Weighted clusters for the spin-1/2 XY model in a field on a six-coordinated trigonal net, J = (1, 0.3), Δ = 0, h = 0.8

Spins 1/2 sit on an infinite six-coordinated trigonal net. Its 3D cell has six sites (A1 to A6), and A5(0,0,2) is A5 shifted by (0,0,2) cells. Each cell's 18 bonds form two symmetry classes:
class 1, J₁ = 1: A1–A2, A1–A5, A2–A5(0,0,2), A3–A4(0,0,1), A3–A6(0,0,−1), A4–A6 (making chains)
class 2, J₂ = 0.3: A1–A3, A1–A3(1,0,0), A1–A4, A1–A4(0,−1,0), A2–A3(0,−1,0), A2–A3(1,0,1), A2–A6, A2–A6(0,−1,0), A4–A5(−1,0,0), A4–A5(0,1,1), A5–A6(0,0,−1), A5–A6(1,0,−1) (making a connected net)
H = Σ J (SˣᵢSˣⱼ + SʸᵢSʸⱼ + Δ SᶻᵢSᶻⱼ) − h Σ Sᶻᵢ counts each bond once, with Δ = 0, h = 0.8 and ħ = 1. Bound the ground-state energy per site, e.

Bounds are rounded outwards (lower ones down, upper ones up), and a tiny safety margin can shift even round values. Unless stated otherwise, gaps and percentages come from the printed numbers.

Let t₁, t₂ be the means of ⟨SˣSˣ + SʸSʸ⟩ over each class, z₁, z₂ those of ⟨SᶻSᶻ⟩ over each class and m that of ⟨Sᶻ⟩ over the sites. Then e = t₁ + 0.6 t₂ − 0.8 m. Let each bond take the field 0.25 |J| from each end. One bond splits by its total Sᶻ, with levels −0.5, 0.5, −0.25, 0.25 in class 1; −0.15, 0.15, −0.075, 0.075 in class 2. Term by term, e ≥ −0.5 − 2 × 0.15 = −0.8000.

Any state bounds e from above. These repeat a unit along the given cell vectors, perhaps with commuting or disjoint gates on top, so that interval arithmetic can evaluate them on the infinite lattice.
optimized unit | repeated by | e ≤
24 unentangled spins | (1,1,2) (1,0,−1) (0,1,−1) | −0.4684
24 spins with 72 commuting gates exp(−iθSᶻSᶻ), one a bond, in local axes | (1,1,2) (1,0,−1) (0,1,−1) | −0.4838
two 12-site clusters | (1,1,2) (1,0,−1) (0,1,−1) | −0.4821
two 12-site clusters joined by four 4-site gates | (1,1,2) (1,0,−1) (0,1,−1) | −0.4851

For Anderson's cluster bound, spread one cell's total couplings, 6 for t₁, 3.6 for t₂, 0 for z₁, 0 for z₂ and −4.8 for m, over the matching terms in a cluster, to make an operator W. Averaged over its symmetry copies, ⟨W⟩ = 6e in the ground state, so e ≥ λ/6 for its lowest eigenvalue λ. The weights can be tuned, and other terms added with weights that cancel over equivalent places, since neither changes that average. These are six of 50 clusters tried with tuned weights, each the best trade-off of bound and simplicity in its size range, except V, picked as a weaker contrast:
I, A1 with four of its six neighbours: A1, A3, A4, A2, A5
II, A1 with four of its six neighbours and two further sites: A1, A3(1,0,0), A4(0,−1,0), A2, A5, A2(0,0,−1), A5(0,0,1)
III, a pentagon with four of its 18 neighbours: A1, A3, A2(0,1,0), A6, A4, A2, A1(0,1,0), A3(0,0,1), A3(0,0,−1)
IV, a pentagon with seven of its 19 neighbours: A1, A2, A6, A2(0,1,0), A3, A4, A4(0,0,1), A5(−1,0,1), A2(−1,0,−1), A5(0,1,2), A6(0,0,−1), A5
V, a class-2 hexagon with six of its 24 neighbours: A1, A4, A5(0,1,1), A6(1,1,0), A2(1,1,0), A3(1,0,0), A5, A6, A1(1,1,0), A2(0,1,−1), A4(1,0,1), A3(1,1,1)
VI, a square with ten of its 16 neighbours: A1, A2, A6, A4, A3, A5(0,0,1), A2(0,1,0), A4(0,−1,0), A1(0,1,0), A6(0,−1,0), A5, A3(0,0,1), A3(0,0,−1), A5(0,0,2)

The table has certified lower bounds on e, with the number of free weights in brackets. The gap is from a row's best bound to the best trial state's energy, relative to that energy's magnitude, 0.4851.
cluster | sites | bonds by class | equal weights | tuned weights | added pair terms | added three-site terms | gap | seconds
I | 5 | 2+2 | −0.6524 | −0.5718 (2) | none free | none free | 18% | 0.2
II | 7 | 3+4 | −0.6209 | −0.5437 (7) | −0.5417 (11) | −0.5409 (29) | 12% | 0.7
III | 9 | 5+6 | −0.5632 | −0.5193 (12) | −0.5171 (14) | −0.5162 (28) | 6.4% | 1
IV | 12 | 7+10 | −0.5479 | −0.5234 (41) | −0.5184 (97) | not run | 6.9% | 12
V | 12 | 6+6 | −0.5857 | −0.5760 (1) | −0.5748 (3) | −0.5747 (17) | 18% | 3
VI | 14 | 8+10 | −0.5587 | −0.5116 (20) | −0.5082 (48) | not run | 4.8% | 35
On VI, tuned weights close 64% of the gap from −0.5587 and added pair terms 4.6%. The 9 sites of III beat the 12 of V by 0.0585.

Number the sites of III from 1 to 9. Each row's terms share its weight evenly.
for | terms | equal weight | mean in a ground state of that W | tuned weight
t₁ | 1–6, 3–7 | 2.4 | −0.401 | 0.83
t₁ | 4–5 | 1.2 | −0.306 | 3.73
t₁ | 4–8, 5–9 | 2.4 | −0.271 | 1.44
t₂ | 1–2, 2–3 | 1.2 | −0.094 | 1.46
t₂ | 1–5, 3–4 | 1.2 | −0.205 | 1.64
t₂ | 4–6, 5–7 | 1.2 | −0.199 | 0.5
z₁ | 1–6, 3–7 | 0 | −0.154 | −0.25
z₁ | 4–5 | 0 | −0.072 | −1.68
z₁ | 4–8, 5–9 | 0 | −0.043 | 1.93
z₂ | 1–2, 2–3 | 0 | 0.015 | −0.91
z₂ | 1–5, 3–4 | 0 | −0.028 | 0.1
z₂ | 4–6, 5–7 | 0 | −0.022 | 0.81
m | 1, 3 | −16/15 | 0.055 | −0.52
m | 2 | −8/15 | 0.443 | 0.04
m | 4, 5 | −16/15 | 0.079 | −2.94
m | 6, 7 | −16/15 | 0.101 | −0.47
m | 8, 9 | −16/15 | 0.293 | −0.91
Equal weights let m be 0.055 on site 1 but 0.443 on the equivalent site 2. Tuning gives these two terms the weights −0.26 and 0.040, and both means become 0.204 in a mixture of the tuned W's lowest states. For total Sᶻ = −1/2, 1/2, 3/2, 5/2, 7/2, W's lowest levels are −2.9551, −3.0735, −3.1160, −3.1152, −3.0636, and no other sector goes below the least of them. With these rounded weights, interval Cholesky factorization proves W ≥ −3.1161, so e ≥ −0.5194. The table's −0.5193 comes from a separate certificate, with the weights tuned to seven decimals.

That optimum still tells apart operators that the lattice makes equivalent. Added terms equalize the sets (a) and (b) in turn.
set | added terms | mean just before its turn | weight
(a) | SˣSˣ + SʸSʸ on 2–6, 2–7 | 0.123 | −0.479
(a) | SˣSˣ + SʸSʸ on 6–8, 7–9 | 0.171 | 0.479
(b) | Sᶻ₂Sᶻ₆, Sᶻ₂Sᶻ₇ | 0.001 | −0.214
(b) | Sᶻ₆Sᶻ₈, Sᶻ₇Sᶻ₉ | 0.034 | 0.214
The 17 earlier weights are now −0.24, 3.914, 2.326, 0.923, 1.283, 1.394, 0.733, −1.617, 0.884, −0.549, 0.306, 0.243, −0.482, 0.036, −3.071, −0.491, −0.792. With this rounding, W ≥ −3.1025, so e ≥ −0.5171, a gain of 0.0023. With unrounded weights, the two steps bring 70% and 30% of the gain.

The best lower bound is the table's entry for VI with added pair terms, whose certificate isn't printed. So −0.5082 ≤ e ≤ −0.4851, which is 0.0167 to 0.0398 below the unentangled state's −0.4684. Diagonalizing 12 sites with periods (1,1,0) (1,0,1) (0,1,1) gives an uncertified −0.4000, which the upper bound rules out for the infinite lattice.
uncertified mean | optimum of cluster VI | best trial state | difference × coefficient in e
t₁ | −0.2392 | −0.2175 | 0.0217
t₂ | −0.1351 | −0.1224 | 0.0076
z₁ | 0.0070 | 0.0263 | 0.0000
z₂ | 0.0421 | 0.0576 | 0.0000
m | 0.2348 | 0.2429 | −0.0065
The last column adds up to 0.0228, which differs from cluster VI's gap of 0.0231 owing to rounding.

Retuning cluster III, without added terms, at other values of h gives these bounds, beside some of its uncertified means:
h | e ≥ | m
0.2 | −0.4440 | 0.04
0.4 | −0.4575 | 0.10
0.6 | −0.4835 | 0.16
1 | −0.5669 | 0.27
1.2 | −0.6279 | 0.33
1.6 | −0.8001 | 0.50
Used as a trial state at another h, the original ground state has energy e + (−m)(h − 0.8), which can't be below that row's bound. Since e ≤ −0.4851, h = 1.2 gives m ≤ (−0.6279 + 0.4851)/(−0.4) ≤ 0.357 and h = 0.4 gives m ≥ (−0.4575 + 0.4851)/0.4 ≥ 0.069.